Consistent marginals for the spin-½ compass bond-alternating chain

Each cell n ∈ ℤ has spins aₙ and bₙ of length ½ (ħ = 1), and

H = Σₙ [aˣₙbˣₙ + 0.25 bᶻₙaᶻₙ₊₁].

Bound the ground-state energy per cell, e, by requiring a cluster's density matrix to look translation invariant.

Gaps and percentages come from the printed, rounded numbers.

On the consecutive sites a₁, b₁, a₂, b₂, a₃, b₃, a₄ (written a₁…a₄), sharing each term equally among its copies gives

K = (1/3) (aˣ₁bˣ₁ + aˣ₂bˣ₂ + aˣ₃bˣ₃) + (1/12) (bᶻ₁aᶻ₂ + bᶻ₂aᶻ₃ + bᶻ₃aᶻ₄),

whose translates add up to H. The sectors of K begin at −0.255229 for even parity of the number of steps down from all spins up and −0.255229 for odd. So e ≥ −0.255229 (bounds are verified and rounded outwards). Averaged over translations, the true state has the same reduced density matrix (marginal) on a₁…a₃ and a₂…a₄, and minimizing ⟨K⟩ under that condition raises the bound to −0.253997. To see what matters, each row below requires one more operator to have the same mean on all its copies in the cluster. Each was picked for its gain and simplicity, from up to 13 tried at that step.

operator | copies' means in the previous optimal density matrix | e ≥ | part of the full gain so far
aˣₙbˣₙ | −0.248, −0.246, −0.240 | −0.254399 | 67%
bᶻₙaᶻₙ₊₁ | −0.042, −0.023, −0.042 | −0.253997 | 100%

The multipliers of these conditions add terms that cancel between translates. Rounded, they give the certificate

K′ = 0.02 aˣ₁bˣ₁ + 0.5 aˣ₂bˣ₂ + 0.48 aˣ₃bˣ₃ + 0.06 bᶻ₁aᶻ₂ + 0.13 bᶻ₂aᶻ₃ + 0.06 bᶻ₃aᶻ₄.

The sectors of K′ begin at −0.254009 for even parity and −0.254009 for odd. So e ≥ −0.254009. The last row's −0.253997 uses the multipliers before rounding, in a separate certificate.

Matrix-product states of bond dimension χ give e ≤ −0.253917 (χ = 2) and −0.253921 (χ = 4 to 32). The best product state found has −0.250000, so the correlation energy is about 0.003921. The table's three lower bounds impose no condition, equal means for the terms of H, and equal marginals. The gap from the third to −0.253921 is given relative to the correlation energy.

best cluster tried of each length | states | no condition | terms of H | marginals | gap | time
a₁b₁a₂ | 8 | −0.2577 | −0.2577 | −0.2577 | 96% | 0.4 s
a₁…b₂ | 16 | −0.2577 | −0.2577 | −0.2577 | 96% | 0.02 s
a₁…a₃ | 32 | −0.2559 | −0.254398 | −0.254398 | 12% | 0.02 s
a₁…b₃ | 64 | −0.2559 | −0.254398 | −0.254398 | 12% | 0.04 s
a₁…a₄ | 128 | −0.255229 | −0.253997 | −0.253997 | 1.9% | 0.08 s
a₁…b₄ | 256 | −0.255221 | −0.253997 | −0.253997 | 1.9% | 0.5 s

Hence −0.253997 ≤ e ≤ −0.253921. The lower bound comes from the marginals on a₁…b₄, by a separate certificate that is not printed.

uncertified mean | optimum on 7 spins | on 8 | trial state
aˣₙbˣₙ | −0.246 | −0.246 | −0.246
bᶻₙaᶻₙ₊₁ | −0.033 | −0.033 | −0.032

With coefficient g on O = bᶻₙaᶻₙ₊₁, equal marginals within a₁…a₄ and freshly optimized trial states with χ ≤ 16 give:

g | e ≥ | e ≤ | product state | gap | ⟨O⟩ at the optimum | in the trial state
0.125 | −0.250983 | −0.250977 | −0.250000 | 0.61% | −0.016 | −0.016
0.25 | −0.253997 | −0.253921 | −0.250000 | 1.9% | −0.033 | −0.032
0.375 | −0.25924 | −0.25886 | −0.25000 | 4.3% | −0.051 | −0.048
0.5 | −0.2670 | −0.2658 | −0.2500 | 7.6% | −0.073 | −0.065
0.75 | −0.2911 | −0.2866 | −0.2500 | 12% | −0.120 | −0.102